Sums of squares for the gap of a 5-state chain with a matrix-product ground state

On an infinite chain with the states |0⟩, |1⟩, |2⟩, |3⟩, |4⟩, Ω has amplitudes ⋯A(s₁)A(s₂)⋯, where
A(0) = [[1,0,0], [0,−1,0], [0,0,−1]]
A(1) = [[0,0,0], [0,0,0], [1,0,0]]
A(2) = [[0,0,1], [1,0,0], [0,1,0]]
A(3) = [[0,0,1], [−1,0,0], [0,0,0]]
A(4) = [[0,1,0], [0,0,0], [0,0,0]]
In H = Σhᵢ, each h projects 2 adjacent sites on the kernel of their density matrix in Ω. Bound the bulk gap Δ.

All bounds are rounded outwards (lower ones down, upper ones up). The percentage width comes from the printed bounds.

The entries of A(s₁)A(s₂) give the 2-site states that occur in Ω:
(1,1): |00⟩ + |21⟩ + |31⟩ + |42⟩ − |43⟩
(1,2): |04⟩ + |22⟩ + |32⟩ − |40⟩
(1,3): |02⟩ + |03⟩ − |20⟩ − |30⟩
(2,1): −|02⟩ + |03⟩ + |20⟩ − |30⟩
(2,2): |00⟩ + |24⟩ − |34⟩
(2,3): |22⟩ + |23⟩ − |32⟩ − |33⟩
(3,1): −|01⟩ + |10⟩ + |22⟩ − |23⟩
(3,2): −|02⟩ + |14⟩ − |20⟩
(3,3): |00⟩ + |12⟩ + |13⟩
They span 9 of 25 dimensions. Products of length 2 span all 3×3 matrices and 3 sites have exactly 9 zero-energy states. So on any longer stretch those differ only by their end indices, and Ω is the infinite chain's only one. The range of h, split into the parts P that it does not mix, is the orthogonal complement, spanned by these orthogonal vectors (squared norms in brackets):
P₁: φ₁ = |11⟩ (1)
P₂: φ₂ = |41⟩ (1)
P₃: φ₃ = |44⟩ (1)
P₄: φ₄ = |12⟩ − |13⟩ (2); φ₅ = |21⟩ − |31⟩ (2); φ₆ = |24⟩ + |34⟩ (2); φ₇ = |42⟩ + |43⟩ (2); φ₈ = |21⟩ + |31⟩ − |42⟩ + |43⟩ (4); φ₉ = 4|00⟩ − 2|12⟩ − 2|13⟩ − |21⟩ − 2|24⟩ − |31⟩ + 2|34⟩ − |42⟩ + |43⟩ (36)
P₅: φ₁₀ = |01⟩ + |10⟩ (2); φ₁₁ = |04⟩ + |40⟩ (2); φ₁₂ = |01⟩ − |10⟩ + |22⟩ − |23⟩ − |32⟩ + |33⟩ (6); φ₁₃ = |04⟩ − |22⟩ − |23⟩ − |32⟩ − |33⟩ − |40⟩ (6); φ₁₄ = 2|01⟩ − 2|04⟩ − 2|10⟩ + |22⟩ − 3|23⟩ + 3|32⟩ − 5|33⟩ + 2|40⟩ (60)
P₆: φ₁₅ = |02⟩ + 2|14⟩ + |20⟩ (6)
P₇: φ₁₆ = |03⟩ + |30⟩ (2)

The transfer map E(X) = ΣA(s)XA(s)ᵀ is [[1,1,2], [2,1,0], [1,1,1]] on X₁₁,X₂₂,X₃₃ and [[−1,0,0], [1,1,0], [0,1,−1]] on X₁₂,X₂₃,X₃₁ (likewise transposed). From (x + 1)⁴(x − 1)²(x³ − 3x² − x − 1) = 0 its top eigenvalue is λ = 3.383, with left eigenvector L = diag(1, 0.7718, 0.8393) and right R = diag(1, 0.8393, 0.7718). The next in modulus is 1, so the correlation length is 0.821.

Upper bound. Superpose, with phases zˣ = e^(ikx), the states in which site x has B in place of A, where B(0) = 3e₃₂, B(1) = 0, B(2) = −e₁₂ − 3e₃₁, B(3) = 2e₃₁, B(4) = 0 in matrix units eᵢⱼ. A term of H feels only the copies with B under it, and each φ with N ≠ 0 contributes (from unrounded λ, L and R, here and below):
φ | N = ⟨φ|BA + zAB⟩ | tr(N†LNR)/‖φ‖²
φ₄ | −ze₃₂ | 0.3522
φ₆ | −e₃₂ | 0.3522
φ₉ | (−2−10z)e₃₂ | 2.035 + 0.7827 cos k
φ₁₂ | −2e₁₁ − 2ze₂₂ | 1.099
φ₁₃ | 2ze₁₁ + 2e₃₃ | 1.099
φ₁₄ | (−4−28z)e₁₁ + 2ze₂₂ + 2e₃₃ | 13.42 + 3.733 cos k
φ₁₅ | (1+2z)e₁₂ + 3ze₃₁ | 1.958 + 0.5595 cos k
φ₁₆ | 3ze₁₂ + (−1−2z)e₃₁ | 5.875 + 1.679 cos k
The sum 26.19 + 6.754 cos k, over λ²tr(LR) = 26.27, is the energy per site: 1.254 at k = 0. Copies 0,1,2,3 sites apart overlap by 2.33, 1.01, 0.298, 0.0880, and the Fourier sum of all overlaps is the squared norm per site, 5.188. So Δ ≤ 0.242. The single mode Σₓe^(ikx)(Oₓ − ⟨O⟩)Ω with O = |0⟩⟨1| and k = π gives 0.595. Optimizing B on 1, 2, 3 sites (36, 180, 900 parameters, 5 s) gives Δ ≤ 0.234, 0.204, 0.201 at k = 0.

Lower bounds. Let εₘ be the least nonzero level of m consecutive terms with open ends. Terms more than 1 apart commute, so their products are ≥ 0, and ‖h‖ ≤ 1. Squaring the block and adding its translates, as Knabe did, then gives Δ ≥ (mεₘ − 1)/(m − 1), which no length below makes positive. More flexibly, a semidefinite program makes Σᵢⱼhᵢhⱼ/(m − |i − j|) − γΣhᵢ/m + Y⊗1 − 1⊗Y ≥ 0 on the block, where Y acts on the excited states of m − 1 terms, within each class of strings that they connect. Over all translates Y cancels and only distant products are missing, so H² ≥ γH and Δ ≥ γ.
m | largest matrix | εₘ ≥ | unknowns in Y | γ | seconds
2 | 42 | 0.1402 | 41 | fails (≈ −0.41) | 0.05
3 | 209 | 0.1654 | 2159 | 0.159 | 5

What mattered at m = 3. Each version of that inequality is limited by a worst block state (uncertified), whose products at distance 0, 1, … add up to about the best γ, in units of its energy. With Y = 0 it has 23.6, 52.8, 23.6% of its energy on successive terms, whereas Y forces equal shares.
version | % of its energy in the leading parts of h | products by distance | γ
Y = 0 | P₅: 34, P₄: 28, P₆: 16, P₇: 14, the rest: 8 | 1.000, −1.225, 0.061 | none
no products beyond distance 1 | P₅: 32, P₄: 30, P₆: 22, P₇: 11, the rest: 5 | 1.000, −1.143 | none
full | P₅: 47, P₄: 23, P₇: 14, P₆: 12, the rest: 4 | 1.000, −0.936, 0.096 | 0.159
The best trial state puts 1, <1, 1, 13, 57, 8, 20% of its energy in P₁, P₂, P₃, P₄, P₅, P₆, P₇.

So 0.159 ≤ Δ ≤ 0.201, a width of 21% of the upper bound. A ring of 6 sites has gap 0.199 (uncertified).